Casimir inequalities for a spin-½ Heisenberg strip with four sites, one triangle and one pendant spin per cell

Each cell n ∈ ℤ has spins aₙ, bₙ, cₙ and dₙ of length ½ (ħ = 1), and

H = Σₙ [aₙ·bₙ + aₙ·cₙ + bₙ·cₙ + cₙ·dₙ + cₙ·aₙ₊₁].

Bound the ground-state energy per cell, e, in exact rationals by adding angular momenta.

Bounds and percentage ranges are rounded outwards (lower ends down, upper ends up). The gap and percentages come from the printed bounds.

Averaged over n, let x = ⟨aₙ·bₙ⟩, y = ⟨aₙ·cₙ⟩, z = ⟨bₙ·cₙ⟩, u = ⟨cₙ·dₙ⟩ and v = ⟨cₙ·aₙ₊₁⟩, so that e = x + y + z + u + v. A block here is two groups of spins, with one coupling inside each and one between them. The pairs in a group of total length A add up to [A(A + 1) − Σs(s + 1)]/2, and groups of lengths A ≥ B have a scalar product in [−B(A + 1), AB]. A block's lowest level is a linear inequality on the means, and a linear program combines these.

Single bonds give x ≥ −3/4, y ≥ −3/4, z ≥ −3/4, u ≥ −3/4 and v ≥ −3/4, so e ≥ −3/4 − 3/4 − 3/4 − 3/4 − 3/4 = −15/4 = −3.75.

Blocks of three spins:
- (a₁ + b₁ + c₁)² ≥ 3/4 (spin ½ or more) puts its three pairs' sum at or above (3/4 − 3×3/4)/2, so x + y + z ≥ −3/4 (the last optimum had −9/4).
- c₁·(d₁ + a₂) ≥ −½×(1 + 1), so u + v ≥ −1 (was −3/2).
Then e = (x + y + z) + (u + v) ≥ −3/4 − 1 = −7/4 = −1.75. An optimal point is x = −1/2, y = −1/2, z = 1/4, u = −1/2, v = −1/2. Such blocks of four, five or six gain nothing in x, y, z, u and v alone.

All two-group blocks of up to six among seven consecutive spins (ordered a₁, b₁, c₁, d₁, a₂, …), with 24 unknowns, stay at −7/4.

From above, take products of blocks in which two groups at full length are coupled to their least total spin. The projection theorem gives the moments, and a bond between blocks has their product. Periods of 1 and 2 cells were searched.
- Single spins, repeated every cell: point a₁, d₁ up and b₁, c₁ down. Then x = −1/4, y = −1/4, z = 1/4, u = −1/4 and v = −1/4, so e ≤ −3/4 = −0.75.
- Pairs, repeated every cell: couple a₁ with b₁ to a singlet, so that ⟨a₁·b₁⟩ = −3/4; likewise c₁ with d₁. Then x = −3/4, y = 0, z = 0, u = −3/4 and v = 0, so e ≤ −3/2 = −1.5.
- Up to five spins: nothing lower was found.

Numerically, locally translation-invariant density matrices on 11 spins certify e ≥ −1.63223 (1 s for the best cluster tried), and a matrix-product state of bond dimension 32 certifies e ≤ −1.63221 (0.6 s). The gap between the rational bounds −7/4 and −3/2 is 0.250, about 15% of |e| ≈ 1.63221. By the numerical bounds, the rational lower bound's own error is 47 to 48% of that gap.

The matrix-product state has x = −0.657, y = 0.007, z = −0.048, u = −0.650 and v = −0.284 (uncertified). Its excess over −7/4 is the sum of each inequality's slack times its multiplier:

inequality | slack | multiplier | product
x + y + z ≥ −3/4 | 0.052 | 1 | 0.052
u + v ≥ −1 | 0.066 | 1 | 0.066

These products, from the rounded means, add up to 0.118.

With coupling J on the v bonds, e = x + y + z + u + Jv. The inequalities above give:

J | optimal x, y, z, u, v | e ≥
0 to 1 | −3/4, 1/4, −1/4, −3/4, −1/4 | −3/2 − (1/4)J
1 to 4 | −1/4, −1/4, −1/4, −1/4, −3/4 | −1 − (3/4)J